A sum of squares for spinless fermions on a graph of five sites and seven bonds

The c are fermion operators, and n = c†c. There are N particles. Enclose the lowest eigenvalue E₀ of
  (a) H = 4n₁n₂ + 4n₁n₃ − n₂n₃ + 4n₂n₄ + 4n₂n₅ + 4n₃n₄ + 4n₃n₅ − (c†₁c₂ + c†₁c₃ + 3c†₂c₃ + c†₂c₄ + c†₂c₅ + c†₃c₄ + c†₃c₅ + h.c.); N = 3
  (b) H = −n₁n₂ − n₁n₃ − 2n₂n₃ − n₂n₄ − n₂n₅ − n₃n₄ − n₃n₅ + (2c†₁c₂ + 2c†₁c₃ + c†₂c₃ + 2c†₂c₄ + 2c†₂c₅ + 2c†₃c₄ + 2c†₃c₅ + h.c.); N = 2

Bounds are rounded outwards (lower ones down, upper ones up). Unless stated otherwise, percentages come from the rounded numbers as printed.

(a) The aim is to write the energy as a constant plus squares A†A, whose means cannot be negative. H is unchanged by complex conjugation and the site permutations (1 4 5), (1 4) and (2 3). Average the ground state over the group that these generate, and write ≃ between operators that then have equal means. Then H ≃ −12c†₁c₂ − 6c†₂c₃ + 24n₁n₂ − n₂n₃. Take
  A₁ = 1 + 2n₃ − 6c†₃c₂ − 4c†₄c₂ (a G condition, as squares of one-body operators are called)
    A₁†A₁ = 1 + 52n₂ + 8n₃ − 36n₂n₃ − 16n₂n₄ − (18c†₂c₃ + 4c†₂c₄ + 24n₂c†₃c₄ + 8n₃c†₂c₄ + h.c.) ≃ 1 + 60n₂ − 8c†₁c₂ − 36c†₂c₃ − 16n₁n₂ − 36n₂n₃ − 64n₂c†₁c₃
  A₂ = c†₂c†₃ − 5c†₃c†₅ (a Q condition, as squares of pairs c†c† are called)
    A₂†A₂ = 26 − n₂ − 26n₃ − 25n₅ + n₂n₃ + 25n₃n₅ − (5c†₂c₅ − 5n₃c†₂c₅ + h.c.) ≃ 26 − 25n₁ − 27n₂ − 10c†₁c₂ + 25n₁n₂ + n₂n₃ + 10n₂c†₁c₃
  (Σn − 3) ≃ −3 + 3n₁ + 2n₂, whose mean is 0
Let W = 5A₁†A₁ + 32A₂†A₂ + 282(Σn − 3), and compare it with the energy term by term:
operator | coefficient in W | in 30H
c†₁c₂ | 5·(−8) + 32·(−10) = −360 | −360
c†₂c₃ | 5·(−36) = −180 | −180
n₁n₂ | 5·(−16) + 32·25 = 720 | 720
n₂n₃ | 5·(−36) + 32 = −148 | −30
n₂ | 5·60 + 32·(−27) + 282·2 = 0 | 0
n₂c†₁c₃ | 5·(−64) + 32·10 = 0 | 0
n₁ | 32·(−25) + 282·3 = 46 | 0
1 | 5 + 32·26 + 282·(−3) = −9 | 0
So 30H ≃ W + 9 − 46n₁ + 118n₂n₃. As ⟨W⟩ ≥ 0 and products of n's have means in [0, 1] and the other terms in [−½, ½], E₀ ≥ (9 − 46)/30 = −37/30 ≥ −1.2334.

For an upper bound, take the state (unnormalized; a ket lists its sites' occupations, and its own creation operators stand in the order of those sites):
  |11010⟩ − |11001⟩ + |10110⟩ − |10101⟩ − 6|10011⟩ − |01011⟩ − |00111⟩ on sites 1, 2, 3, 4 and 5, with ⟨c†₁c₂⟩ = ⟨c†₁c₃⟩ = ⟨c†₂c₄⟩ = ⟨c†₂c₅⟩ = ⟨c†₃c₄⟩ = ⟨c†₃c₅⟩ = 1/7, ⟨c†₂c₃⟩ = 1/14, ⟨n₁n₂⟩ = ⟨n₁n₃⟩ = ⟨n₂n₄⟩ = ⟨n₂n₅⟩ = ⟨n₃n₄⟩ = ⟨n₃n₅⟩ = 1/21, ⟨n₂n₃⟩ = 0
This gives −12·(1/7) − 6·(1/14) = −15/7 from the hopping and 24·(1/21) = 8/7 from the interaction. So ⟨H⟩ = −1.

Hence −1.2334 ≤ E₀ ≤ −1, a gap of 11% of the energy that the trial state gains by hopping (2.143). Numerically (uncertified) E₀ ≈ −1.0000, so the lower bound has all of the slack. Of the unrounded lower bound's slack in the ground state, in shares rounded to add up, the squares in turn hold 58%, 11%, and the leftover terms 31%.

(b) Average as before. Then H ≃ 24c†₁c₂ + 2c†₂c₃ − 6n₁n₂ − 2n₂n₃. Take
  A₁ = 6c₁ + 7c₂ + 7c₃ + 5c₄ + 5c₅
    A₁†A₁ = 36n₁ + 49n₂ + 49n₃ + 25n₄ + 25n₅ + (42c†₁c₂ + 42c†₁c₃ + 30c†₁c₄ + 30c†₁c₅ + 49c†₂c₃ + 35c†₂c₄ + 35c†₂c₅ + 35c†₃c₄ + 35c†₃c₅ + 25c†₄c₅ + h.c.) ≃ 86n₁ + 98n₂ + 448c†₁c₂ + 170c†₁c₄ + 98c†₂c₃
  A₂ = 5c†₁ − 7c†₃ + 5c†₄ + 6c†₅ − 7n₃c†₂
    A₂†A₂ = 135 − 25n₁ − 25n₄ − 36n₅ − 49n₂n₃ + (35c†₁c₃ − 25c†₁c₄ − 30c†₁c₅ − 49c†₂c₃ + 35c†₃c₄ + 42c†₃c₅ − 30c†₄c₅ + 35n₃c†₁c₂ + 35n₃c†₂c₄ + 42n₃c†₂c₅ + h.c.) ≃ 135 − 86n₁ + 224c†₁c₂ − 170c†₁c₄ − 98c†₂c₃ − 49n₂n₃ + 224n₂c†₁c₃
  A₃ = 2n₃ + 2c†₃c₂ + 5c†₃c₄ (a G condition)
    A₃†A₃ = 4n₂ + 4n₃ + 25n₄ − 4n₂n₃ − 25n₃n₄ + (4c†₂c₃ + 10c†₂c₄ + 10c†₃c₄ − 10n₃c†₂c₄ + h.c.) ≃ 25n₁ + 8n₂ + 40c†₁c₂ + 8c†₂c₃ − 25n₁n₂ − 4n₂n₃ − 20n₂c†₁c₃
  (Σn − 2) ≃ −2 + 3n₁ + 2n₂, whose mean is 0
Let W = A₁†A₁ + A₂†A₂ + 12A₃†A₃ − 100(Σn − 2):
operator | in W | in 48H
c†₁c₂ | 448 + 224 + 12·40 = 1152 | 1152
c†₂c₃ | 98 − 98 + 12·8 = 96 | 96
n₁n₂ | 12·(−25) = −300 | −288
n₂n₃ | −49 + 12·(−4) = −97 | −96
n₁ | 86 − 86 + 12·25 − 100·3 = 0 | 0
c†₁c₄ | 170 − 170 = 0 | 0
n₂ | 98 + 12·8 − 100·2 = −6 | 0
n₂c†₁c₃ | 224 + 12·(−20) = −16 | 0
1 | 135 − 100·(−2) = 335 | 0
So 48H ≃ W − 335 + 6n₂ + 12n₁n₂ + n₂n₃ + 16n₂c†₁c₃. Thus E₀ ≥ (−335 − 8)/48 = −343/48 ≥ −7.1459.

For an upper bound, take the state:
  2|11000⟩ − 2|10100⟩ + 5|01100⟩ − 2|01010⟩ − 2|01001⟩ + 2|00110⟩ + 2|00101⟩ on sites 1, 2, 3, 4 and 5, with ⟨c†₁c₂⟩ = ⟨c†₁c₃⟩ = ⟨c†₂c₄⟩ = ⟨c†₂c₅⟩ = ⟨c†₃c₄⟩ = ⟨c†₃c₅⟩ = −10/49, ⟨c†₂c₃⟩ = −12/49, ⟨n₁n₂⟩ = ⟨n₁n₃⟩ = ⟨n₂n₄⟩ = ⟨n₂n₅⟩ = ⟨n₃n₄⟩ = ⟨n₃n₅⟩ = 4/49, ⟨n₂n₃⟩ = 25/49
This gives 24·(−10/49) + 2·(−12/49) = −264/49 from the hopping and −6·(4/49) − 2·(25/49) = −74/49 from the interaction. So ⟨H⟩ = −338/49 ≤ −6.8979.

Hence −7.1459 ≤ E₀ ≤ −6.8979, a gap of 4.6% of the energy that the trial state gains by hopping (5.388). Numerically E₀ ≈ −6.8990, so the lower bound has over 99% of the slack. The squares hold 2%, 7%, under 1%, and the leftover terms 91%.